Three-spin clusters in a Heisenberg magnet on a graph of nine sites and ten bonds

Site i has spin sᵢ and spin vector Sᵢ (ħ = 1). Enclose the lowest eigenvalue E₀ of
  (a) H = S₁·S₂ + S₁·S₃ + S₂·S₃ + S₃·S₄ + S₄·S₅ + S₄·S₆ + S₄·S₇ + S₇·S₈ + S₇·S₉ + S₈·S₉, with all spins 1/2
  (b) H = 2S₁·S₂ + 2S₁·S₃ + 2S₂·S₃ + 3S₃·S₄ + 3S₄·S₅ + 3S₄·S₆ + 3S₄·S₇ + 2S₇·S₈ + 2S₇·S₉ + 2S₈·S₉, with all spins 1/2
  (c) H = S₁·S₂ + S₁·S₃ + S₂·S₃ + 2S₃·S₄ + S₄·S₅ + S₄·S₆ + 2S₄·S₇ + S₇·S₈ + S₇·S₉ + S₈·S₉, with all spins 1/2
  (d) H = S₁·S₂ + S₁·S₃ + 2S₂·S₃ + 2S₃·S₄ + 3S₄·S₅ + S₄·S₆ + 2S₄·S₇ + 2S₇·S₈ + S₇·S₉ + S₈·S₉, with all spins 1/2

Bounds are rounded outwards (lower ones down, upper ones up). Percentages come from the rounded numbers as printed.

(a) Giving each term its own lowest eigenvalue, E₀ ≥ −15/2. On the doublets of three spins ½, the swaps 2Sᵢ·Sⱼ + ½ act as reflections in mirrors 60° apart. So a cluster with couplings u, v, w has the levels −(u + v + w)/4 ± R/2, with R² = u² + v² + w² − uv − uw − vw, and a quartet at (u + v + w)/4. Split H into these parts:
  S₁·S₂ + S₁·S₃ + S₂·S₃ has R² = 1 + 1 + 1 − 1 − 1 − 1 = 0, minimum −3/4
  S₃·S₄ + S₄·S₆ has R² = 1 + 1 − 1 = 1, minimum −1
  S₄·S₅ + S₄·S₇ has R² = 1, minimum −1
  S₇·S₈ + S₇·S₉ + S₈·S₉ has R² = 0, minimum −3/4
So E₀ ≥ −7/2 = −3.5.

For an upper bound, take the state with
  S₃ + S₅ + S₆ + S₇ (spin 2) and S₄ coupled to spin 3/2 up, with scalar product −3/2 and ⟨S₃ᶻ⟩ = ⟨S₅ᶻ⟩ = ⟨S₆ᶻ⟩ = ⟨S₇ᶻ⟩ = 9/20, ⟨S₄ᶻ⟩ = −3/10
  the singlets S₁·S₂ = S₈·S₉ = −3/4
In a group of sites at its largest spin p, Sᵢ acts as sᵢ/p times the group's spin, and an inner bond gives sᵢsⱼ. The moments follow from a rule: if spins p and q are coupled to total spin S with Sᶻ = S, the first has the mean z component [S(S+1) + p(p+1) − q(q+1)]/(2S + 2). A bond between separate factors of the state gives ⟨Sᵢᶻ⟩⟨Sⱼᶻ⟩. This gives ⟨H⟩ = −3/4 − 3/8 − 3/8 − 3/8 − 3/8 − 3/4 = −3.

Hence −3.5 ≤ E₀ ≤ −3, a gap of 17% of the trial energy's depth below the spectrum's mean (at 0). Numerically (uncertified) E₀ ≈ −3.0000, so the lower bound has all of the slack.

(b) Term by term, E₀ ≥ −18. Split H into these parts:
  2S₁·S₂ + 2S₁·S₃ + 2S₂·S₃ has R² = 4 + 4 + 4 − 4 − 4 − 4 = 0, minimum −3/2
  3S₃·S₄ + 3S₄·S₆ has R² = 9 + 9 − 9 = 9, minimum −3
  3S₄·S₅ + 3S₄·S₇ has R² = 9, minimum −3
  2S₇·S₈ + 2S₇·S₉ + 2S₈·S₉ has R² = 0, minimum −3/2
So E₀ ≥ −9.

For an upper bound, take the state with
  S₃ + S₅ + S₆ + S₇ (spin 2) and S₄ coupled to spin 3/2 up, with scalar product −3/2 and ⟨S₃ᶻ⟩ = ⟨S₅ᶻ⟩ = ⟨S₆ᶻ⟩ = ⟨S₇ᶻ⟩ = 9/20, ⟨S₄ᶻ⟩ = −3/10
  the singlets S₁·S₂ = S₈·S₉ = −3/4
This gives ⟨H⟩ = 2·(−3/4) + 3·(−3/8) + 3·(−3/8) + 3·(−3/8) + 3·(−3/8) + 2·(−3/4) = −15/2 = −7.5.

Hence −9 ≤ E₀ ≤ −7.5, a gap of 20% of the trial energy's depth below the spectrum's mean (at 0). Numerically E₀ ≈ −7.5000, so the lower bound has all of the slack.

(c) Term by term, E₀ ≥ −9. Split H into these parts:
  S₁·S₂ + S₁·S₃ + S₂·S₃ has R² = 0, minimum −3/4
  S₃·S₄ + S₄·S₆ has R² = 1, minimum −1
  S₃·S₄ + S₄·S₇ has R² = 1, minimum −1
  S₄·S₅ + S₄·S₇ has R² = 1, minimum −1
  S₇·S₈ + S₇·S₉ + S₈·S₉ has R² = 0, minimum −3/4
The shared terms add up: 1 + 1 = 2 for S₃·S₄, S₄·S₇. So E₀ ≥ −9/2 = −4.5.

For an upper bound, take the state with
  S₃ + S₅ + S₆ + S₇ (spin 2) and S₄ coupled to spin 3/2 up, with scalar product −3/2 and ⟨S₃ᶻ⟩ = ⟨S₅ᶻ⟩ = ⟨S₆ᶻ⟩ = ⟨S₇ᶻ⟩ = 9/20, ⟨S₄ᶻ⟩ = −3/10
  the singlets S₁·S₂ = S₈·S₉ = −3/4
This gives ⟨H⟩ = −3/4 + 2·(−3/8) − 3/8 − 3/8 + 2·(−3/8) − 3/4 = −15/4 = −3.75.

Hence −4.5 ≤ E₀ ≤ −3.75, a gap of 20% of the trial energy's depth below the spectrum's mean (at 0). Numerically E₀ ≈ −3.8508, so the lower bound has 87% of the slack.

(d) Term by term, E₀ ≥ −12. Split H into these parts:
  S₁·S₂ + S₁·S₃ + S₂·S₃ has R² = 0, minimum −3/4
  S₂·S₃ + S₃·S₄ has R² = 1, minimum −1
  S₃·S₄ + S₄·S₅ has R² = 1, minimum −1
  S₄·S₅ + S₄·S₆ has R² = 1, minimum −1
  S₄·S₅ + S₄·S₇ has R² = 1, minimum −1
  S₄·S₇ + S₇·S₈ has R² = 1, minimum −1
  S₇·S₈ + S₇·S₉ + S₈·S₉ has R² = 0, minimum −3/4
Here 1 + 1 = 2 for S₂·S₃, S₃·S₄, S₄·S₇, S₇·S₈; 1 + 1 + 1 = 3 for S₄·S₅. So E₀ ≥ −13/2 = −6.5.

For an upper bound, take 4a + b − c, where a = (1,6)(2,3)(4,5)(7,8), b = (1,3)(2,5)(4,6)(7,8), c = (1,6)(2,3)(4,7)(8,9) are products of singlets (↑↓ − ↓↑)/√2, with the free spin up. Between two of them, Sᵢ·Sⱼ is −3/4 or 3/4 times the overlap if their bonds link i to j in an odd or even number of steps, and otherwise 0. So
  ⟨a|H|a⟩ = (3/4)(−2 − 3 − 2) = −21/4
  ⟨a|b⟩ = 1/4, ⟨a|H|b⟩ = (3/16)(1 − 1 − 2 − 2 − 3 − 1 − 2) = −15/8
  ⟨a|c⟩ = −1/4, ⟨a|H|c⟩ = (−3/16)(−2 − 3 − 2 − 2 + 1 − 1) = 27/16
  ⟨b|H|b⟩ = (3/4)(−1 − 1 − 2) = −3
  ⟨b|c⟩ = −1/16, ⟨b|H|c⟩ = (−3/64)(1 − 1 − 2 − 2 − 3 − 1 − 2 − 2 + 1 − 1) = 9/16
  ⟨c|H|c⟩ = (3/4)(−2 − 2 − 1) = −15/4
and ⟨H⟩ = [16·(−21/4) + 8·(−15/8) − 8·(27/16) − 3 − 2·(9/16) − 15/4]/[16 + 8·(1/4) − 8·(−1/4) + 1 − 2·(−1/16) + 1] = −321/59 ≤ −5.4406.

Hence −6.5 ≤ E₀ ≤ −5.4406, a gap of 19% of the trial energy's depth below the spectrum's mean (at 0). Numerically E₀ ≈ −5.6966, so the lower bound has 76% of the slack.